The mixture A₂B in a three-dimensional trap, with Gaussian forces

Two bosons A of mass 1 and one particle B of mass 3 move in ℝ³, each with p²/2m + ½mx² (ħ = ω = 1). A pair at distance r has V = −2 exp(−r²/4) for AA and V = −exp(−r²/4) for AB. E is the ground-state energy.

Bounds, including those on the pairs' levels, are rounded outwards (lower ones down, upper ones up). The gap and percentages come from the printed numbers.

The total mass is 2 + 3 = 5. Post's identity makes H − 3/2 a sum of pair terms ½wp² + ½kr² + V, with k = mm′/5 and w = (m + m′)²/(5mm′). Bazley's projection certifies their levels.
pair | number | k | w | √(wk) | first order | level ≥
AA | 1 | 1/5 | 4/5 | 0.4000 | 0.6000 − 1.0887 | −0.6839
AB | 2 | 3/5 | 16/15 | 0.8000 | 1.2000 − 0.6495 | 0.5270
So E ≥ 1.5 − 0.6839 + 2 × 0.5270 = 1.8701.

The internal kinetic energy of A₂ can be reshared, since any normalized mix of pᵢ − P/N, pⱼ − P′/N′ and two species' relative momentum is conjugate to r, with P and P′ their total momenta. A share s from N bosons of total mass M gives like pairs w = 4s/M, and n unlike pairs √w = Σ√(s(N − 1)²/Mn) + √((M + M′)²/5MM′n). A gives 0.61 (was 2/5) to AA and 0.39 (was 3/5) to AB (0.20 s to optimize).
pair | w, rounded down | √(wk) | first order | level ≥
AA | 0.61 × 2 ≥ 1.2200 | 0.49396 | 0.7409 − 0.9723 | −0.4170
AB | [√(0.39 × 1/4) + √(5/12)]² ≥ 0.91727 | 0.74186 | 1.1128 − 0.6676 | 0.4217
Now E ≥ 1.5 − 0.4170 + 2 × 0.4217 = 1.9264.

From above take exp(−½Σar²), with a = 0.39 for AA and 0.73 for AB. A pair has ⟨r²⟩ = (3/2)R and ⟨exp(−r²/4)⟩ = (1 + R/4)^(−3/2), where R is its resistance in a network of conductances a. Modes within A have stiffness 2 × 0.39 + 1 × 0.73 = 1.51. Energies are rounded up.
pair | R | (3/4)a(1/m + 1/m′) | (3/4)kR | ⟨V⟩ | all such pairs
AA | 2/1.51 ≈ 1.3245 | 0.58500 | 0.19868 | −1.30227 | −0.51859
AB | (1/2)/1.51 + 1/1.460 ≈ 1.01606 | 0.73000 | 0.45723 | −0.71210 | 0.95026
With the centre of mass, E ≤ 1.9317.

So 1.9264 ≤ E ≤ 1.9317. The gap 0.0053 is 0.19% of the trial state's Σ|⟨V⟩| = 2.73, and resharing closed 91% of Post's. Gaussians of the unrounded widths overshoot the reshared levels by totals of 0.0043 for AA and 0.0010 for AB, leaving under 0.0001 for the trial state's extra kinetic energy and rounding. Without the trap this state has internal energy −0.681 or less, so some of the atoms bind by themselves.

Changing only AB gives:
V for AB | A's share to AB | Post | reshared | upper
exp(−r²/4) | 0.23 | 4.458 | 4.618 | 4.628
−0.5 exp(−r²/4) | 0.36 | 2.554 | 2.630 | 2.636
−2 exp(−r²/4) | 0.46 | 0.446 | 0.474 | 0.481